The ³I terms of h¹⁶ with Coulomb repulsion on a sphere: a test of Hund's first rule by pair counting

16 electrons occupy the 22 states of one l = 5 shell, without spin–orbit coupling. With n_λ the number of pairs of orbital angular momentum λ,
H = 100 n₀ + 24 n₁ + 26 n₂ + n₃ + 4 n₄ − 11 n₅ − 5 n₆ − 16 n₇ − 5 n₈ − 14 n₉ + 21 n₁₀,
scaled and rounded from Coulomb repulsion on a sphere's surface, less its monopole part. Bound E, the lowest of the 56 ³I terms, and compare it with the term that Hund's rules pick.

Bounds are rounded outwards (lower ones down, upper ones up), the certificate's collected terms down, and the distance to Hund's term up. Gaps and percentages come from the printed numbers.

Hund's term ⁷U occurs once and contains the determinant with m = 5, …, −5 up and m = 5, 4, 3, 2, 1 down. That has n₀ = 5/11, n₁ = 48/11, n₂ = 25/11, n₃ = 413/39, n₄ = 45/11, n₅ = 52/3, n₆ = 65/11, n₇ = 420/17, n₈ = 85/11, n₉ ≈ 33.01 and n₁₀ = 105/11, so, from the unrounded numbers, E(⁷U) ≈ −679.57.

Minimizing ⟨H⟩ over mean n_λ ≥ 0, under conditions that every state obeys, bounds E from below. Of the 120 pairs, spin 1 makes Y = n₁ + n₃ + n₅ + n₇ + n₉ = S(S + 1)/2 + 3·16·14/8 = 85 triplets. L = 6 fixes X = 2 n₁ + 6 n₂ + 12 n₃ + 20 n₄ + 30 n₅ + 42 n₆ + 56 n₇ + 72 n₈ + 90 n₉ + 110 n₁₀ at 42 + 16·14·30 = 6762. So E ≥ −1535.0, at n₆ = 259/15, n₇ = 85 and n₈ = 266/15. The squares of the charge and spin multipoles of rank k ≤ 10 can't be negative: G_k = 16 + 2 Σ R_k n_λ ≥ 0 and G′_k = 48 + 2 (Σ_(λ odd) − 3 Σ_(λ even)) R_k n_λ ≥ 0, with the 6j symbol R_k = 11(−1)^λ{5 5 λ; 5 5 k}. The six holes form pairs too. In a channel of w = 2λ + 1 (singlet) or 3(2λ + 1) (triplet) states, reordering the operators counts h_λ = n_λ + w(1 − 2·16/22) ≥ 0 of them, so n₀ ≥ 5/11, n₁ ≥ 45/11, n₂ ≥ 25/11, n₃ ≥ 105/11, n₄ ≥ 45/11, n₅ ≥ 15, n₆ ≥ 65/11, n₇ ≥ 225/11, n₈ ≥ 85/11, n₉ ≥ 285/11 and n₁₀ ≥ 105/11. With v particles unpaired (the seniority), the quasi-spin Casimir gives n₀ = (16 − v)(8 − v)/44. The levels divide into 8 with v = 4 and 48 with v = 6, so n₀ ≤ 12/11.

Each step imposes the violated condition that raises the bound most. Only the closest runners-up are named, and bounds come from the unrounded minima.
1. G₂ = 16 + (390 n₀ + 351 n₁ + 277 n₂ + 176 n₃ + 60 n₄ − 55 n₅ − 149 n₆ − 198 n₇ − 174 n₈ − 45 n₉ + 225 n₁₀)/195 is −99.3 there. Imposing G₂ ≥ 0 gives E ≥ −1012.6, at n₄ ≈ 29.68, n₅ ≈ 28.42, n₆ ≈ 5.32 and n₉ ≈ 56.58. In its place, n₁₀ ≥ 105/11 would give −1264.4, n₁ ≥ 45/11 would give −1371.4 and n₃ ≥ 105/11 would give −1372.8.
2. G₄ = 16 + (234 n₀ + 156 n₁ + 36 n₂ − 69 n₃ − 107 n₄ − 60 n₅ + 36 n₆ + 96 n₇ + 36 n₈ − 108 n₉ + 36 n₁₀)/117 is −76.3 there. Imposing G₄ ≥ 0 gives E ≥ −753.4, at n₃ ≈ 27.79, n₆ ≈ 25.64, n₇ ≈ 24.33, n₉ ≈ 32.88 and n₁₀ ≈ 9.36. In its place, n₁₀ ≥ 105/11 would give −860.6, G′₉ (which was −55) would give −909.5 and n₁ ≥ 45/11 would give −937.6.
3. G₆ = 16 + (13260 n₀ + 3978 n₁ − 5066 n₂ − 5032 n₃ + 2040 n₄ + 5015 n₅ − 1271 n₆ − 4878 n₇ + 4614 n₈ − 1665 n₉ + 225 n₁₀)/6630 is −35.8 there. Imposing G₆ ≥ 0 gives E ≥ −709.5, at n₁ ≈ 15.06, n₃ ≈ 5.45, n₅ ≈ 5.73, n₆ = 35, n₇ ≈ 7.77 and n₉ ≈ 50.99. In its place, n₅ ≥ 15 would give −713.8.
4. Imposing n₀ ≥ 5/11 gives E ≥ −683.0, at n₀ = 5/11, n₁ ≈ 14.37, n₃ ≈ 5.83, n₅ ≈ 5.70, n₆ = 380/11, n₇ ≈ 8.15 and n₉ ≈ 50.94. In its place, G₁₀ (which was −12) would give −691.1.
5. G₁₀ = 16 + (352716 n₀ − 293930 n₁ + 203490 n₂ − 116280 n₃ + 54264 n₄ − 20349 n₅ + 5985 n₆ − 1330 n₇ + 210 n₈ − 21 n₉ + n₁₀)/176358 is −10.4 there. Imposing G₁₀ ≥ 0 gives E ≥ −667.3, at n₀ = 5/11, n₁ ≈ 13.21, n₄ ≈ 16.23, n₅ ≈ 2.45, n₆ ≈ 16.76, n₇ ≈ 22.91, n₉ ≈ 46.43 and n₁₀ ≈ 1.56. In its place, n₁₀ ≥ 105/11 would give −668.3.
6. G′₃ = 48 + (2730 n₀ − 728 n₁ + 1232 n₂ − 43 n₃ − 805 n₄ + 420 n₅ − 1036 n₆ + 56 n₇ + 924 n₈ − 420 n₉ − 900 n₁₀)/455 is −78.1 there. Imposing G′₃ ≥ 0 gives E ≥ −664.5, at n₀ = 5/11, n₁ ≈ 1.78, n₃ ≈ 18.52, n₅ ≈ 18.26, n₆ ≈ 15.18, n₇ ≈ 19.06, n₈ ≈ 8.19, n₉ ≈ 27.38 and n₁₀ ≈ 11.18. In its place, n₂ ≥ 25/11 would give −664.7.
7. Imposing n₂ ≥ 25/11 gives E ≥ −661.8, at n₀ = 5/11, n₁ ≈ 5.19, n₂ = 25/11, n₃ ≈ 14.84, n₅ ≈ 13.21, n₆ ≈ 16.25, n₇ ≈ 16.54, n₈ ≈ 9.93, n₉ ≈ 35.21 and n₁₀ ≈ 6.10. In its place, n₁ ≥ 45/11 would give −664.2.
8. Imposing n₁₀ ≥ 105/11 gives E ≥ −656.9, at n₀ = 5/11, n₁ ≈ 2.75, n₂ = 25/11, n₃ ≈ 14.64, n₅ ≈ 18.20, n₆ ≈ 16.01, n₇ ≈ 18.56, n₈ ≈ 6.71, n₉ ≈ 30.84 and n₁₀ = 105/11. In its place, n₅ ≥ 15 would give −660.0.
9. Imposing n₁ ≥ 45/11 gives E ≥ −644.9, at n₀ = 5/11, n₁ = 45/11, n₂ = 25/11, n₃ ≈ 11.067, n₅ ≈ 21.867, n₆ ≈ 16.222, n₇ ≈ 16.651, n₈ ≈ 6.505, n₉ ≈ 31.325 and n₁₀ = 105/11. In its place, n₄ ≥ 45/11 would give −653.6.
10. G₅ = 16 − (156 n₀ + 78 n₁ − 22 n₂ − 72 n₃ − 40 n₄ + 33 n₅ + 59 n₆ − 6 n₇ − 66 n₈ + 45 n₉ − 9 n₁₀)/78 is −9.85 there. Imposing G₅ ≥ 0 gives E ≥ −640.9, at n₀ = 5/11, n₁ = 45/11, n₂ = 25/11, n₃ ≈ 7.71, n₄ ≈ 9.04, n₅ ≈ 18.10, n₆ ≈ 7.90, n₇ ≈ 24.51, n₈ ≈ 5.79, n₉ ≈ 30.58 and n₁₀ = 105/11. In its place, n₈ ≥ 85/11 would give −641.9.
11. Imposing n₃ ≥ 105/11 gives E ≥ −636.3, at n₀ = 5/11, n₁ = 45/11, n₂ = 25/11, n₃ = 105/11, n₄ ≈ 6.68, n₅ ≈ 17.15, n₆ ≈ 9.78, n₇ ≈ 23.93, n₈ ≈ 6.26, n₉ ≈ 30.28 and n₁₀ = 105/11. In its place, n₈ ≥ 85/11 would give −637.8.
12. Imposing n₈ ≥ 85/11 gives E ≥ −635.9, at n₀ = 5/11, n₁ = 45/11, n₂ = 25/11, n₃ = 105/11, n₄ ≈ 5.56, n₅ ≈ 19.38, n₆ ≈ 9.44, n₇ ≈ 22.01, n₈ = 85/11, n₉ ≈ 29.97 and n₁₀ = 105/11.
Now all 31 hold. For a certificate, subtract the conditions with rounded multipliers, collect terms, and give all 120 pairs the lowest coefficient:
H ≥ H − 5.8422 G₂ − 88.245 h₀ − 15.065 h₂ − 17.216 h₁₀ − 22.114 h₁ − 1.2602 G₅ − 2.451 h₃ − 0.28223 h₈ + 9.8575 (Y − 85) + 0.051762 (X − 6762)
≥ −946.8129 + 2.5910 n₀ + 2.5912 n₁ + 2.5912 n₂ + 2.5914 n₃ + 2.5913 n₄ + 2.5913 n₅ + 2.5912 n₆ + 2.5913 n₇ + 2.5913 n₈ + 2.5913 n₉ + 2.5914 n₁₀
≥ −946.8129 + 120·2.5910 ≥ −635.9.

The best ³I vector in 727 determinants, with n_λ ≈ 0.45, 4.40, 2.57, 10.79, 5.07, 17.57, 8.13, 22.92, 9.18, 29.31, 9.59, gives E ≤ −606.4. Its excess of 29.5 over −635.9 comes from the certificate's terms (multiplier times value in the unrounded state), led by 5.8422·1.46 for G₂ (29%), 22.114·0.313 for h₁ (23%), 1.2602·4.12 for G₅ (18%), 15.065·0.293 for h₂ (15%) and 2.451·1.25 for h₃ (10%). The linear program (10 ms) leaves a gap of 40% of 73.2, that vector's distance to ⁷U. For O cubic in the fermion operators, O†O + OO† ≥ 0 has no three-body part. These T1 and T2 conditions (0.2 s) raise the bound to −619.5 (gap 18%).
So 60.0 ≤ E − E(⁷U) ≤ 73.2, with the lower bound from the run with T1 and T2, whose own certificate isn't printed. The ³I terms obey Hund's first rule, as is proved from step 5 on.

Lower and upper bounds on the lowest term of each of these types, measured from ⁷U:
term | how many | linear program | + T1, T2 | at most
³D | 27 | 45.5 | 62.5 | 82.4
³F | 46 | 45.1 | 62.1 | 78.0
³G | 46 | 44.7 | 61.5 | 78.2
³H | 60 | 44.2 | 60.9 | 77.4
³I | 56 | 43.6 | 60.0 | 73.2
³K | 65 | 42.9 | 59.1 | 73.5
³L | 57 | 42.0 | 58.0 | 72.3
³M | 61 | 41.1 | 56.8 | 71.0
³N | 50 | 40.1 | 55.4 | 71.5